A ground-state bootstrap for the XZ chain with off-diagonal exchange in a field

Each site n ∈ ℤ has a spin ½, with Pauli matrices Xₙ, Yₙ, Zₙ, and

H = Σₙ [−XₙXₙ₊₁ + 0.5 (XₙZₙ₊₁ + ZₙXₙ₊₁) + 2 ZₙZₙ₊₁ − 0.5 Zₙ].

Without a trial state, bound ⟨ZₙZₙ₊₂⟩ and the energy per site, e, in every translation-invariant ground state.

Bounds are rounded outwards (lower ones down, upper ones up). Widths and percentages come from the printed bounds.

A ground state is stationary and no local operator A can lower its energy, so ⟨[H, A]⟩ = 0 and ⟨A†[H, A]⟩ ≥ 0. Here

[H, Xₙ] = 2i(−0.5Yₙ + 0.5Xₙ₋₁Yₙ + 2Zₙ₋₁Yₙ + 0.5YₙXₙ₊₁ + 2YₙZₙ₊₁),
[H, Yₙ] = 2i(0.5Xₙ − 0.5Xₙ₋₁Xₙ − Xₙ₋₁Zₙ − 2Zₙ₋₁Xₙ + 0.5Zₙ₋₁Zₙ − 0.5XₙXₙ₊₁ − 2XₙZₙ₊₁ − ZₙXₙ₊₁ + 0.5ZₙZₙ₊₁),
[H, Zₙ] = 2i(Xₙ₋₁Yₙ − 0.5Zₙ₋₁Yₙ + YₙXₙ₊₁ − 0.5YₙZₙ₊₁).

A semidefinite program over locally translation-invariant density matrices on three spins gives only ⟨ZₙZₙ₊₂⟩ ≥ −1. Each line adds one equation, or the real part of one inequality, rescaled and with its strings translated to the origin. It was picked for its gain and brevity, from up to 12 violated ones tried at that step. Its value at the previous optimum and the program's new bound follow. Any last steps that gained almost nothing are left out.
- A = X₁X₂ + Y₁Y₂: ⟨2X₁X₂ − 2X₁Z₂ − 2Z₁X₂ − 8Z₁Z₂ + X₁Z₃ + Z₁X₃ + 8Z₁Z₃⟩ ≥ 0 (was −8.00), and now ⟨ZₙZₙ₊₂⟩ ≥ −0.448.
- A = 2X₁X₂ + 2Y₁Y₂ + Z₁Z₂: ⟨10X₁X₂ − 7X₁Z₂ − 7Z₁X₂ − 32Z₁Z₂ − 8X₁X₃ + 6X₁Z₃ + 6Z₁X₃ + 32Z₁Z₃⟩ ≥ 0 (was −5.23), and now ⟨ZₙZₙ₊₂⟩ ≥ −0.424.
- A = Y₁: ⟨X₁ − 2X₁X₂ − 6X₁Z₂ − 6Z₁X₂ + 2Z₁Z₂⟩ = 0 (was −0.70), and still ⟨ZₙZₙ₊₂⟩ ≥ −0.424.
- A = 2X₁X₂ − X₁Z₂ + 2Y₁Y₂: ⟨2X₁ − Z₁ − 16X₁X₂ + 22X₁Z₂ + 4Z₁X₂ + 72Z₁Z₂ − 4X₁X₃ − 8X₁Z₃ − 16Z₁X₃ − 68Z₁Z₃⟩ ≤ 0 (was 1.19), and now ⟨ZₙZₙ₊₂⟩ ≥ −0.422.

Starting afresh from ⟨ZₙZₙ₊₂⟩ ≤ 1:
- A = X₂ − Z₂ − iZ₁Y₂: ⟨X₁ + 4Z₁ + 6X₁X₂ − 5X₁Z₂ − 7Z₁X₂ − 18Z₁Z₂ + 2Z₁X₃ − 10Z₁Z₃⟩ ≥ 10 (was −10.00), and now ⟨ZₙZₙ₊₂⟩ ≤ 0.981.
- A = Y₁: ⟨X₁ − 2X₁X₂ − 6X₁Z₂ − 6Z₁X₂ + 2Z₁Z₂⟩ = 0 (was −0.48), and now ⟨ZₙZₙ₊₂⟩ ≤ 0.976.
- A = 2Z₁ − 2Z₂ + iX₁Y₂: ⟨2Z₁ + 36X₁X₂ − 11X₁Z₂ + 16Y₁Y₂ − 5Z₁X₂ − 8X₁X₃ + 4X₁Z₃⟩ ≥ 8 (was 3.48), and now ⟨ZₙZₙ₊₂⟩ ≤ 0.966.

Starting afresh from e ≤ 2.712:
- A = 2Y₁ + iX₁Z₂: ⟨9Z₁ + 20X₁X₂ − 10X₁Z₂ − 8Y₁Y₂ − 8Z₁X₂ − 40Z₁Z₂ − 4X₁Z₃ − 16Z₁Z₃⟩ ≥ 16 (was −69.81), and now e ≤ 0.107.
- A = Z₂ − iX₁Y₂ + iY₁X₂: ⟨12X₁X₂ − 3X₁Z₂ + 4Y₁Y₂ − 5Z₁X₂ − 12Z₁Z₂ − 4X₁X₃ + 4X₁Z₃ + 2Z₁X₃ + 16Z₁Z₃⟩ ≥ 4 (was −22.06), and now e ≤ −0.586.
- A = 2X₂ − iY₁Z₂ − 2iZ₁Y₂: ⟨17Z₁ + 4X₁X₂ − 11X₁Z₂ + 16Y₁Y₂ − 13Z₁X₂ − 72Z₁Z₂ + 16X₁X₃ − 4X₁Z₃ − 12Z₁X₃ − 32Z₁Z₃⟩ ≥ 32 (was 11.71), and now e ≤ −0.692.

The state may be averaged over complex conjugation and over the Pauli strings that commute with H, which settles many equations. With the remaining ones that fit the window (for single strings A within it), and the inequalities of all A on k adjacent spins, the bounds are as follows. Widths are those of e, relative to the estimate |e| ≈ 2.22649 from the trial state below.

spins | k | equations | ⟨ZₙZₙ₊₂⟩ | e | width / |e| | time
3 | 2 | 5 | −0.342 to 0.949 | −2.353 to −1.121 | 55% | 0.06 s
4 | 3 | 22 | −0.005 to 0.863 | −2.349 to −1.595 | 34% | 0.5 s
5 | 3 | 92 | 0.144 to 0.850 | −2.2591 to −1.753 | 23% | 1 s
6 | 3 | 376 | 0.223 to 0.846 | −2.2591 to −1.804 | 20% | 36 s

A matrix-product state of bond dimension 32 has ⟨ZₙZₙ₊₂⟩ = 0.8373 and proves e ≤ −2.22649. On five spins:

conditions | ⟨ZₙZₙ₊₂⟩
equations only | −0.932 to 0.900
equations, k = 1 | −0.831 to 0.900
equations, k = 2 | −0.115 to 0.900
equations, k = 3 | 0.144 to 0.850
e ≤ −2.22649 only | 0.622 to 0.915
equations, k = 3, e ≤ −2.22649 | 0.725 to 0.849

The interval from commutators, of width 0.706, is 2.4 times wider than the one from the trial energy, of width 0.293. On five spins positivity alone gives e ≥ −2.2596, and commutators raise that to −2.2591, closing about 2% of its gap to −2.22649. Without a trial state, the best bounds are 0.223 ≤ ⟨ZₙZₙ₊₂⟩ ≤ 0.846 and −2.2591 ≤ e ≤ −1.804. They come from the first table's row for six spins. The programs' certificates are not printed.